An electron in a hard sphere with a field gradient and a magnetic field

In atomic units and without spin, H = ½(p + A)² + 20(2z² − x² − y²), with A = 4(−y, x, 0), in the continuum ball r < 1, with ψ = 0 at its wall. Enclose E, the lowest level with L_z = 0 and even parity in z. Levels are counted within that sector.

Bounds are rounded outwards (lower ones and floors down, upper ones up). Gaps come from the printed numbers.

Split off U = 20(2z² − x² − y²) + 8(x² + y²), which is at least −20 in the ball. The rest, including 4L_z, separates, and local energies bound its first levels:
level | orbital | at least | with U = −20
1 | 1s | 4.93 | −15.07
2 | 3d | 16.60 | −3.40
3 | 2s | 19.73 | −0.27
4 | 5g | 33.47 | 13.47
5 | 4d | 41.35 | 21.35

Try f = (1 − r)Y(0, 0), where Y(ℓ, m) are normalized spherical harmonics with Condon–Shortley signs.
  (2z² − x² − y²)Y(0, 0) = r²[(2√5/5)Y(2, 0)], and ⟨r²⟩ = 2/7.
  (x² + y²)Y(0, 0) = r²[(2/3)Y(0, 0) − (2√5/15)Y(2, 0)], and ⟨r²⟩ = 2/7.
With ⟨½p²⟩ = 5, E ≤ 5 + 32/21 ≤ 6.53, and the variance is 35.44. Temple's bound E ≥ ⟨H⟩ − variance/(ρ − ⟨H⟩) needs a floor ρ under level 2 but above ⟨H⟩, and −3.40 is too low.

To raise it, replace U by sU − 20(1 − s), so that every level rises with s. A floor ρ for one level then stays valid at larger s. There, each negative root of (H − ρ)v = μ(H − ρ)²v in a basis gives a floor ρ + 1/μ for one of the levels below (Lehmann). With 56 polynomials, and each s chosen beforehand from their Ritz values:
s | floor used | new floors, from level 1 | seconds, given the matrices
0.25 | 21.35 for level 5 | −9.82, 2.67, 5.67, 20.23 | 0.002
0.75 | 20.23 for level 4 | 0.11, 12.54, 19.18 | 0.002
1 | 19.18 for level 3 | 4.87, 17.20 | 0.002
With ρ = 17.20 as the floor for level 2, the single function f gives about 6.524 − 35.44/10.68, so E ≥ 3.2. Three orthogonal functions, each normalized, do better:
function | row of H | row of H² | coefficient
(1 − r)Y(0, 0) | 6.524, 5.349, 0 | 78.000, 184.401, 66.730 | 20
r²(1 − r)Y(2, 0) | 5.349, 25.758, 9.321 | 184.401, 964.257, 1229.564 | −5
r²(1 − r)(r − 7/10)Y(2, 0) | 0, 9.321, 55.067 | 66.730, 1229.564, 5020.123 | 1
That mixture has ⟨H⟩ ≈ 2145.607/426 ≈ 5.037, ⟨H²⟩ ≈ 13819.908/426 ≈ 32.441 and variance 7.07, so 4.45 ≤ E ≤ 5.04.

Lehmann's lower bound is Temple's for the best mixture. Here it and Ritz's upper bound use polynomials in r, x, y and z that vanish at the wall, and Δ ≈ 12.3 is the distance to level 2.
degree | functions | Lehmann from 17.20 | Ritz | gap/Δ | seconds, given the matrices
1 | 1 | 3.2 | 6.6 | 0.28 | 0.002
2 | 2 | 3.6 | 6.5 | 0.24 | 0.002
3 | 4 | 4.50 | 5.10 | 0.049 | 0.002
4 | 6 | 4.85 | 4.98 | 0.011 | 0.003
5 | 9 | 4.859 | 4.893 | 0.0028 | 0.002
7 | 16 | 4.8729 | 4.8740 | 8.9e-5 | 0.003
9 | 25 | 4.873250 | 4.873346 | 7.8e-6 | 0.003
11 | 36 | 4.8733329 | 4.8733346 | 1.4e-7 | 0.003
The first floor, −3.40, is below E itself.

The best function has ⟨2z² − x² − y²⟩ ≈ −0.163 (f has 0) and ⟨x² + y²⟩ ≈ 0.260 (f has 0.190), and its largest weights are 0.9107 on Y(0, 0), 0.0864 on Y(2, 0), 0.0028 on Y(4, 0), 4.4e-5 on Y(6, 0) and 3.9e-7 on Y(8, 0) (uncertified).

Scaling the applied fields:
factor | steps in s | level 2's floor before | after | lower | upper
0.1 | 1 | 14.60 | 17.01 | 4.9211 | 4.9212
0.3 | 1 | 10.60 | 17.27 | 4.8454 | 4.8455
0.7 | 2 | 2.60 | 17.11 | 4.7360 | 4.7361
1 | 3 | −3.40 | 17.20 | 4.8733 | 4.8734
1.3 | 5 | −9.40 | 17.61 | 5.3033 | 5.3034